Adding strictly correlated electrons to 6 sites of a diamond lattice

A finite lattice model has any number of electrons, at most one per site. With coordinates in units of 1/√3, the sites are A (0,3,0), B (3,4,1), C (0,1,2), D (2,3,2), E (1,0,3), F (3,2,3). The softened Coulomb pair energy 240/(r + 2) is rounded to w = 80, 66, 61, 53, 50 at squared distances r² = 1, 8/3, 11/3, 19/3, 8. For 0 ≤ x ≤ 0.7 the mean occupations are ρ = A 0.3 + x, B 0.5, C 0.6, D 0.4, E x, F 0.6. A plan is a mixture of configurations (lists of occupied sites) with these means, and V(x) is the least mean repulsion of any plan.

The pair energies are
   B  C  D  E  F
A 61 66 66 53 53
B    53 80 50 66
C       66 80 61
D          61 80
E             66

Lower bounds. For a potential u on the sites, let c be the least of repulsion minus summed u over the 64 configurations. Averaging over a plan gives V(x) ≥ c + Σ u_i ρ_i(x), a line of slope u_A + u_E. Each u below is optimal at the stated x, and a configuration that attains c is in brackets.
1. At x = 0, u = (114, 127, 114, 140, 109, 127) has c = 180 − 368 = −188 (ABF) and Σuρ = 298.3 + 223x, so V ≥ 110.3 + 223x.
2. At x = 0.7, u = (185, 182, 212, 211, 201, 198) has c = 363 − 780 = −417 (ABCE) and Σuρ = 476.9 + 386x, so V ≥ 59.9 + 386x.
3. Lines 1 and 2 cross at x ≈ 0.31, where u = (180, 180, 180, 198, 162, 180) has c = 360 − 720 = −360 (ABCF) and Σuρ = 439.2 + 342x, so V ≥ 79.2 + 342x.
4. Lines 1 and 3 cross at x ≈ 0.26, where u = (132, 132, 132, 150, 114, 132) has c = 180 − 396 = −216 (ABC) and Σuρ = 324 + 246x, so V ≥ 108 + 246x.
5. Lines 2 and 3 cross at x ≈ 0.44, where u = (180, 180, 207, 204, 196, 193) has c = 363 − 763 = −400 (ABCE) and Σuρ = 465.6 + 376x, so V ≥ 65.6 + 376x.
6. Lines 1 and 4 cross at x = 0.1, where u = (127, 127, 127, 143, 114, 130) has c = 164 − 368 = −204 (ABE) and Σuρ = 313 + 241x, so V ≥ 109 + 241x.
7. Lines 2 and 5 cross at x = 0.57, where u = (183, 180, 210, 207, 199, 196) has c = 363 − 772 = −409 (ABCE) and Σuρ = 471.3 + 382x, so V ≥ 62.3 + 382x.
8. Lines 1 and 6 cross at x ≈ 0.07, where u = (119, 127, 119, 143, 114, 130) has c = 164 − 360 = −196 (ABE) and Σuρ = 305.8 + 233x, so V ≥ 109.8 + 233x.

Upper bounds. At both ends, and wherever the highest line changes, a plan attains it:
x = 0: 0.4 BCF + 0.2 AD + 0.2 CD + 0.1 AF + 0.1 BF costs 0.4·180 + 0.2·66 + 0.2·66 + 0.1·53 + 0.1·66 = 110.3.
Lines 1 and 8, x = 0.5/10 = 0.05: 0.5 BCF + 0.25 AD + 0.1 AF + 0.1 CD + 0.05 DE costs 0.5·180 + 0.25·66 + 0.1·53 + 0.1·66 + 0.05·61 = 121.45.
Lines 8 and 6, x = 0.8/8 = 0.1: 0.5 BCF + 0.2 AD + 0.1 ADE + 0.1 AF + 0.1 CD costs 0.5·180 + 0.2·66 + 0.1·180 + 0.1·53 + 0.1·66 = 133.1.
Lines 6 and 4, x = 1/5 = 0.2: 0.5 BCF + 0.2 AD + 0.2 ADE + 0.1 ACF costs 0.5·180 + 0.2·66 + 0.2·180 + 0.1·180 = 157.2.
Lines 4 and 3, x = 28.8/96 = 0.3: 0.4 BCF + 0.3 ADE + 0.1 ABF + 0.1 ACD + 0.1 ACF costs 0.4·180 + 0.3·180 + 0.1·180 + 0.1·198 + 0.1·180 = 181.8.
Lines 3 and 5, x = 13.6/34 = 0.4: 0.4 ADE + 0.3 BCF + 0.2 ABCF + 0.1 ACF costs 0.4·180 + 0.3·180 + 0.2·360 + 0.1·180 = 216.
Lines 5 and 7, x = 3.3/6 = 0.55: 0.4 ADE + 0.35 ABCF + 0.15 BCEF + 0.1 ACF costs 0.4·180 + 0.35·360 + 0.15·376 + 0.1·180 = 272.4.
Lines 7 and 2, x = 2.4/4 = 0.6: 0.4 ABCF + 0.4 ADE + 0.1 ACEF + 0.1 BCEF costs 0.4·360 + 0.4·180 + 0.1·379 + 0.1·376 = 291.5.
x = 0.7: 0.3 ABCF + 0.2 ABEF + 0.2 ACDE + 0.2 ADE + 0.1 ACEF costs 0.3·360 + 0.2·349 + 0.2·392 + 0.2·180 + 0.1·379 = 330.1.
Mixing neighbouring plans attains it in between, so V is exact throughout. Its greatest sag below its end-to-end chord is 22.7, and relative to that the largest gap was 25% with 2 lines, 16% with 3, 5.8% with 4, 2.2% with 5 and 0.98% with 6 or 7.

At a kink two potentials are optimal, so their difference stops a combination of counts n from fluctuating:
x | slope | in every optimal plan
0.05 | 223 → 233 | 5n(ACE) + 3n(DF) = 8
0.1 | 233 → 241 | n(AC) = 1
0.2 | 241 → 246 | 7n(D) + 5n(ABC) + 2n(F) = 12, and also n(ABCD) = 2
0.3 | 246 → 342 | n(ABCDEF) = 3
0.4 | 342 → 376 | 34n(E) + 27n(C) + 13n(F) + 6n(D) = 40, and also n(CE) = 1
0.55 | 376 → 382 | n(ACDEF) = 3
0.6 | 382 → 386 | 2n(D) + n(ABCEF) = 4
For any bias b between 246 and 342, V(x) − bx is least at x = 0.3. Of the slope's overall rise of 163, the kink where the total number is sharp carries 96 at x = 0.3 (three electrons).